Entropy of a five-state model with exclusions on the square lattice

Each site of the infinite square lattice is in one of the states a, b, c, d, e. Nearest neighbours must form one of the pairs aa, ab, ac, bb, bd, ce, ee, in either order. All allowed configurations have weight 1. Bound κ = lim Z^(1/N), where Z sums these weights on a rectangle of N sites with free boundaries. The entropy per site is ln κ.

Bounds are rounded outwards (lower ones down, upper ones up), and the gaps between them come from the printed numbers.

Let λₙ and μₙ be the growth factors of Z per row on an open strip and on a cylinder, with rows of n sites. Building Z column by column instead uses a matrix S that is symmetric, because the weights are mirror symmetric. Rayleigh's principle for S, with half of a strip as trial vector, gives κ^(n−m) ≥ λₙ/λₘ for odd m < n, and tr Sⁿ gives κⁿ ≤ μₙ for even n (Calkin–Wilf).

Each growth factor is the top eigenvalue of a transfer matrix T. Rows equivalent under spatial symmetry form one class. Entry (i, j) sums the weights of all rows of class j that can follow one of class i. Rows that are forbidden, or that nothing can follow, are left out.

Strip of 1, on a, b, c, d, e: T = [1 1 1 0 0; 1 1 0 1 0; 1 0 0 0 1; 0 1 0 0 0; 0 0 1 0 1] has the characteristic factor x³ − 2x² − 2x + 2, so λ₁ ≈ 2.4812.
Strip of 2, on aa, ab, ac, bb, bd, ce, ee: T = [1 2 2 1 0 0 0; 1 2 1 1 1 0 0; 1 1 1 0 0 1 0; 1 2 0 1 2 0 0; 0 1 0 1 1 0 0; 0 0 1 0 0 1 1; 0 0 0 0 0 2 1] maps (26, 26, 14, 26, 13, 4, 2) to (132, 131, 70, 130, 65, 20, 10), so 70/14 ≤ λ₂ ≤ 132/26. Numerically, λ₂ ≈ 5.0302. Closing it changes nothing, so μ₂ = λ₂.
Cylinder of 3, on aaa, aab, aac, abb, bbb, bbd, cee, eee: T = [1 3 3 3 1 0 0 0; 1 3 2 3 1 1 0 0; 1 2 2 1 0 0 0 0; 1 3 1 3 1 2 0 0; 1 3 0 3 1 3 0 0; 0 1 0 2 1 2 0 0; 0 0 0 0 0 0 2 1; 0 0 0 0 0 0 3 1] has the characteristic factor x² − 10x + 4, so μ₃ = 5 + √21 ≈ 9.5826.
Cylinder of 4, on aaaa, aaab, aaac, aabb, abab, abac, abbb, abdb, acac, acec, bbbb, bbbd, bdbd, cece, ceee, eeee: T = [1 4 4 4 2 4 4 0 2 0 1 0 0 0 0 0; 1 4 3 4 2 3 4 1 1 0 1 1 0 0 0 0; 1 3 3 2 1 2 1 0 1 1 0 0 0 0 0 0; 1 4 2 4 2 2 4 2 0 0 1 2 0 0 0 0; 1 4 2 4 2 2 4 2 1 0 1 2 1 0 0 0; 1 3 2 2 1 2 1 1 1 1 0 0 0 0 0 0; 1 4 1 4 2 1 4 3 0 0 1 3 1 0 0 0; 0 1 0 2 1 1 3 2 0 0 1 2 1 0 0 0; 1 2 2 0 1 2 0 0 1 2 0 0 0 1 0 0; 0 0 1 0 0 1 0 0 1 2 0 0 0 1 1 0; 1 4 0 4 2 0 4 4 0 0 1 4 2 0 0 0; 0 1 0 2 1 0 3 2 0 0 1 3 1 0 0 0; 0 0 0 0 1 0 2 2 0 0 1 2 1 0 0 0; 0 0 0 0 0 0 0 0 1 2 0 0 0 1 2 1; 0 0 0 0 0 0 0 0 0 1 0 0 0 1 3 1; 0 0 0 0 0 0 0 0 0 0 0 0 0 2 4 1], so μ₄ ≈ 20.604.

Each eigenvalue lies between a Rayleigh quotient and the largest ratio (Tv)ᵢ/vᵢ of a positive vector (Collatz–Wielandt), and what follows uses those enclosures unrounded, or the exact values. The table takes the best m, and gives the least gap so far in ln κ over the entropy, Δ ≈ 0.754 per site. The time at n = 5 includes finding μ₅.
n | m | κ ≥ | κ ≤ | gap/Δ | time
2 | 1 | 2.0273 | 2.2428 | 13% | <0.01 s
3 | 1 | 2.0711 | – | 11% | <0.01 s
4 | 3 | 2.1242 | 2.1306 | 0.40% | 0.02 s
5 | 3 | 2.1246 | – | 0.37% | 0.07 s
6 | 5 | 2.12523 | 2.12563 | 0.025% | 0.6 s
7 | 5 | 2.12524 | – | 0.024% | 0.7 s
8 | 7 | 2.125261 | 2.125295 | 0.0021% | 18 s

Parity matters here: μ₃^(1/3) = 2.1240 is below κ.

Altogether 0.753894 ≤ ln κ ≤ 0.753911. With activities exp(∓0.01) for state a, μ₈ gives κ ≤ 2.115365 and κ ≤ 2.135379. By convexity, with κ ≥ 2.125261, its share ρ of the sites obeys 0.4667 ≤ ρ ≤ 0.4750.